Klein–Gordon levels of a spinless particle in the exponential well, from both sides

In the continuum in two dimensions (ħ = c = 1, unit mass), (E − V)²ψ = (1 − ∇²)ψ with V = −1.6e^(−0.4r). Bound the lowest positive E for m = 0, |m| = 1 and |m| = 2. Errors are relative to the binding energy 1 − E.

Bounds are rounded outwards (lower ones down, upper ones up). Errors come from the printed numbers.

In each sector, and for any φ(r), completing a square gives 1 − ∇² ≥ M = 1 + φ′ + (2|m| + 1)φ/r − φ². A solution needs (E − V)² ≥ M somewhere, and V ≤ 0, so E ≥ inf L with L = V + √M. From above, a trial energy E < 1 is at or above the level once ⟨(E − V)²⟩ ≥ 1 + ⟨p²⟩ in some state, so any reduced radial function u gives E ≤ ⟨V⟩ + √(1 + ⟨p²⟩ − ⟨V²⟩ + ⟨V⟩²). From a simple start, and with coefficients from convex optimization, each step adds the term that does best and can be rounded and proved in interval arithmetic, with near ties going to the shorter formula. A few of the others, picked by rank, are compared with it, using unrounded and uncertified optima. The tables give L at a few radii, the lower bound's error, and the time to round and prove it. Errors are measured from the middle of a validated node count's interval.

Take m = 0.
1. With φ = 0.983 − 0.935e^(−r), M = 0.983/r + 0.033711 − 0.935e^(−r)/r + 2.77321e^(−r) − 0.874225e^(−2r) and L ≥ 0.1819, tightest at r ≈ 0.53.
2. Adding r/(0.25 + r²) removes 60% of the error. That gain would be 73% as large with r e^(−2r) and 43% with e^(−0.5r). With φ = 0.98 − 0.974e^(−r) + 0.0153r/(0.25 + r²), M = 0.98/r + 0.0396 + 0.0306/(0.25 + r²) − 0.029988r/(0.25 + r²) − 0.974e^(−r)/r + 2.88304e^(−r) − 0.03083409r²/(0.25 + r²)² + 0.0298044r e^(−r)/(0.25 + r²) − 0.948676e^(−2r) and L ≥ 0.1853, tightest at r ≈ 0.15, 0.49 and 1.3.
3. Adding r e^(−0.2r) removes 48% of the error. That gain would be 99% as large with r/(25 + r²) and 7.9% with 1/(0.05 + r). With φ = 0.91 − 0.907e^(−r) + 0.023r/(0.25 + r²) + 0.0518r e^(−0.2r), φ′ + φ/r = 0.91/r + 0.907(r − 1)e^(−r)/r + 0.184/(1 + 4r²)² + 0.01036(10 − r)e^(−0.2r) and L ≥ 0.1864, tightest at r ≈ 0.58 and 1.9.
4. Adding r e^(−2r) removes 88% of the error. That gain would be 99% as large with e^(−2r) and 12% with r/√(25 + r²). The term r/(0.25 + r²) drops out. With φ = 0.874 − 0.8726e^(−r) + 0.08157r e^(−0.2r) + 0.1323r e^(−2r), φ′ + φ/r = 0.874/r + 0.8726(r − 1)e^(−r)/r + 0.016314(10 − r)e^(−0.2r) + 0.2646(1 − r)e^(−2r) and L ≥ 0.18747, tightest at r ≈ 0.94 and 2.2.
A node count gives 0.187612 < E < 0.187613.
step | L(0.1) | L(0.45) | L(0.99) | L(1.8) | L(3) | error | time
1 | 0.2508 | 0.1822 | 0.1823 | 0.1848 | 0.2122 | 0.70% | 70 ms
2 | 0.1862 | 0.1854 | 0.1857 | 0.1871 | 0.2124 | 0.28% | 0.1 s
3 | 0.1872 | 0.1870 | 0.1875 | 0.1865 | 0.1937 | 0.15% | 0.2 s
4 | 0.18801 | 0.18766 | 0.18748 | 0.18752 | 0.18802 | 0.018% | 0.3 s
u = √r e^(−0.68r) has ⟨p²⟩ = 0.4624, ⟨V⟩ = −578/605 ≈ −0.9554 and ⟨V²⟩ = 18496/18225 ≈ 1.0149, so the root is about 1.1663 and E ≤ 0.211 (2.9%). u = √r e^(−1.12√(r² + 2.25)) has ⟨p²⟩ ≈ 0.478834, ⟨V⟩ ≈ −0.998346 and ⟨V²⟩ ≈ 1.068092, so the root is about 1.186354 and E ≤ 0.18801 (0.049%). The Schrödinger level, near 0.2398 with its rest mass, is too high by about 6.4%.

Take |m| = 1.
1. With φ = 0.8, M = 2.4/r + 0.36 and L ≥ 0.52, tightest at r ≈ 1.6.
2. Adding r e^(−0.2r) removes 76% of the error. That gain would be 95% as large with r/(25 + r²). With φ = 0.4 + 0.317r e^(−0.2r), M = 1.2/r + 0.84 + 1.268e^(−0.2r) − 0.317r e^(−0.2r) − 0.100489r²e^(−0.4r) and L ≥ 0.571, tightest at r ≈ 1.4 and 5.2.
3. Adding r/(4 + r²) removes 87% of the error. That gain would be 86% as large with r e^(−0.5r). With φ = 0.15 + 0.356r e^(−0.2r) + 0.75r/(4 + r²), M = 0.45/r + 0.9775 + 1.424e^(−0.2r) − 0.178r e^(−0.2r) − 0.126736r²e^(−0.4r) + 3/(4 + r²) − 0.225r/(4 + r²) − 0.534r²e^(−0.2r)/(4 + r²) − 2.0625r²/(4 + r²)² and L ≥ 0.585, tightest at r ≈ 1.0 and 2.7.
A node count gives 0.5870657 < E < 0.5870658.
step | L(0.5) | L(1.2) | L(2) | L(3.1) | L(5) | error | time
1 | 0.962 | 0.546 | 0.530 | 0.602 | 0.700 | 16% | 20 ms
2 | 0.745 | 0.575 | 0.579 | 0.586 | 0.573 | 3.9% | 50 ms
3 | 0.6089 | 0.5854 | 0.5855 | 0.5852 | 0.6015 | 0.50% | 0.1 s
u = r^(3/2) e^(−0.81r) has ⟨p²⟩ = 0.6561, ⟨V⟩ ≈ −0.66187 and ⟨V²⟩ ≈ 0.51409, so the root is about 1.25701 and E ≤ 0.5952 (2.0%). u = r^(3/2) e^(−1.02√(r² + 2.25)) has ⟨p²⟩ ≈ 0.6683977, ⟨V⟩ ≈ −0.6805456 and ⟨V²⟩ ≈ 0.5246312, so the root is about 1.2676391 and E ≤ 0.587094 (0.0068%).

Take |m| = 2.
1. With φ = 0.65, M = 3.25/r + 0.5775 and L ≥ 0.759, tightest at r ≈ 1.9 and ∞.
2. Adding r/(25 + r²) removes 92% of the error. That gain would be 66% as large with 1/(10 + r). With φ = 0.5 + 3.7r/(25 + r²), M = 2.5/r + 0.75 + 22.2/(25 + r²) − 3.7r/(25 + r²) − 21.09r²/(25 + r²)² and L ≥ 0.8334, tightest at r ≈ 2.0.
3. Adding r/(4 + r²) removes 69% of the error. That gain would be 92% as large with r e^(−r). With φ = 0.26 + 4.9r/(25 + r²) + 0.568r/(4 + r²), M = 1.3/r + 0.9324 + 3.408/(4 + r²) − 0.29536r/(4 + r²) + 29.4/(25 + r²) − 2.548r/(25 + r²) − 1.458624r²/(4 + r²)² − 5.5664r²/((25 + r²)(4 + r²)) − 33.81r²/(25 + r²)² and L ≥ 0.8381, tightest at r ≈ 1.9 and 4.2.
A node count gives 0.8402007 < E < 0.8402008.
step | L(1) | L(2.1) | L(3.2) | L(4.7) | L(7) | error | time
1 | 0.884 | 0.767 | 0.817 | 0.882 | 0.923 | 51% | 20 ms
2 | 0.9100 | 0.8336 | 0.8402 | 0.8394 | 0.8346 | 4.3% | 50 ms
3 | 0.8605 | 0.8383 | 0.8391 | 0.8385 | 0.8525 | 1.3% | 0.1 s
u = r^(5/2) e^(−0.81r) has ⟨p²⟩ = 0.6561, ⟨V⟩ ≈ −0.42570 and ⟨V²⟩ ≈ 0.23038, so the root is about 1.26765 and E ≤ 0.8420 (1.1%). u = r^(5/2) e^(−0.911√(r² + 2.25)) has ⟨p²⟩ ≈ 0.6686982, ⟨V⟩ ≈ −0.4345926 and ⟨V²⟩ ≈ 0.2322431, so the root is about 1.2748827 and E ≤ 0.840291 (0.056%).

Without the node counts, the best bounds above put the steps from one of these levels to the next between 0.3969 and 0.3997, and between 0.2510 and 0.2553.